11 repelling beads joined by 16 springs

Classical beads a to k move in three dimensions. Each of the springs ab, ad, aj, bc, bg, bk, cd, de, dk, ef, eh, ei, fg, fj, gh, gi has the energy r²/2, and each of the 55 pairs of beads adds 1/r, r being their distance. Springs can cross. Enclose the lowest energy E₀.

Bounds are rounded outwards (lower ones down, upper ones up), the best c down, and energies in other dimensions up. Unless stated otherwise, gaps come from the printed bounds.

For any w > 0, 1/r ≥ m(w) − wr²/2 with m = (3/2)w^(1/3), and equality at w = 1/r³. Giving each pair a weight w leaves Σ m(w) plus a quadratic form in the positions, with the matrix Ω = L − L(w), where L is the springs' graph Laplacian and L(w) that of the weights. So Ω ⪰ 0 proves E₀ ≥ Σ m(w).

Equal weights. The degrees are 3, 4, 2, 4, 4, 3, 4, 2, 2, 2, 2, and det(λ − L) = λ(λ − 2)²(λ − 3)(λ − 5)(λ³ − 10λ² + 25λ − 14)(λ³ − 10λ² + 29λ − 22). Its lowest nonzero root, 0.7898, must cover the eigenvalue 11w of L(w), so w = 0.0718 and E₀ ≥ 34.28.

Paths. There are 16, 25, 14 pairs at graph distances D = 1, 2, 3. Try w = c/D³. By Cauchy–Schwarz a pair's r² is at most D times the sum of r² along a shortest path, so it loads each spring there by c/D², shared equally among such paths. The loads, divided by c, are
bg de: 1 + 6/4 + 5/9 = 3.0556
ab ad ef fg: 1 + (10/3)/4 + (7/3)/9 = 2.0926
aj fj: 1 + 3/4 + 2/9 = 1.9722
bc bk cd dk eh ei gh gi: 1 + (7/3)/4 + (7/3)/9 = 1.8426
Loads up to 1 keep Ω ⪰ 0, so c ≈ 0.3273. The unrounded c gives m ≈ 1.0337, 0.5169, 0.3446 and E₀ ≥ 34.28. Testing Ω directly allows c = 0.4936, for 39.31.

Free weights. E is convex in the Gram matrix of the beads, so its minimum in 10 dimensions is easy to find, and its unrounded distances give the best w, here rounded down.
pairs | D | r | w | m | r in 3D
ab ad ef fg | 1 | 1.320 | 0.434 | 1.1357 | 1.32
aj fj | 1 | 1.308 | 0.446 | 1.1460 | 1.29
bc bk cd dk eh ei gh gi | 1 | 1.259 | 0.5 | 1.1906 | 1.25–1.28
bg de | 1 | 1.728 | 0.193 | 0.8668 | 1.76
ac ak fh fi | 2 | 1.871 | 0.152 | 0.8005 | 1.55–2.22
ae ag bf df | 2 | 2.232 | 0.0899 | 0.6720 | 2.21
af | 2 | 1.873 | 0.152 | 0.8005 | 1.78
bd eg | 2 | 1.230 | 0.537 | 1.2192 | 1.22
bh bi ce cg dh di ek gk | 2 | 2.630 | 0.0549 | 0.5701 | 2.44–2.95
bj dj ej gj | 2 | 2.334 | 0.0786 | 0.6425 | 2.35
ck hi | 2 | 1.488 | 0.303 | 1.0075 | 1.33
ah ai cf fk | 3 | 3.046 | 0.0353 | 0.4921 | 3.06–3.09
be dg | 3 | 2.121 | 0.104 | 0.7054 | 2.14
ch ci hk ik | 3 | 3.260 | 0.0288 | 0.4598 | 2.50–4.00
cj hj ij jk | 3 | 3.047 | 0.0353 | 0.4921 | 2.84–3.36
Ω has the diagonal 0.98, 1.454, 0.307, 1.454, 1.454, 0.98, 1.454, 0.307, 0.307, 0.652, 0.307, and exact elimination finds only the positive pivots 0.980, 1.13, 0.133, 0.240, 0.151, 0.343, 0.02, 0.003, 0.002, 0.002. So E₀ ≥ 43.55. Weights of 14 digits (0.01 s) give 43.58, and with the best of 150 descents in 3D,
43.58 ≤ E₀ ≤ 43.83.

Relative to the upper bound, the gap is 22% with equal weights, 22% with paths, 10% with the best c and 0.57% with free weights. The relaxed optimum spans 5 dimensions (numerically), with Σx² = 14.3, 7.18, 1.51, 1.11, 1.11 along its principal axes. The trial has Σx² = 15.8, 8.62, 1.50. Of the gap, from unrounded values, 2.4% is the quadratic form Ω, and the tangents lose 97.6%, led by the rows of ac (41.3%), ch (21.6%) and bh (17.3%). The best energies found in 1D (54.89) and in 2D (45.20) obey the same bound.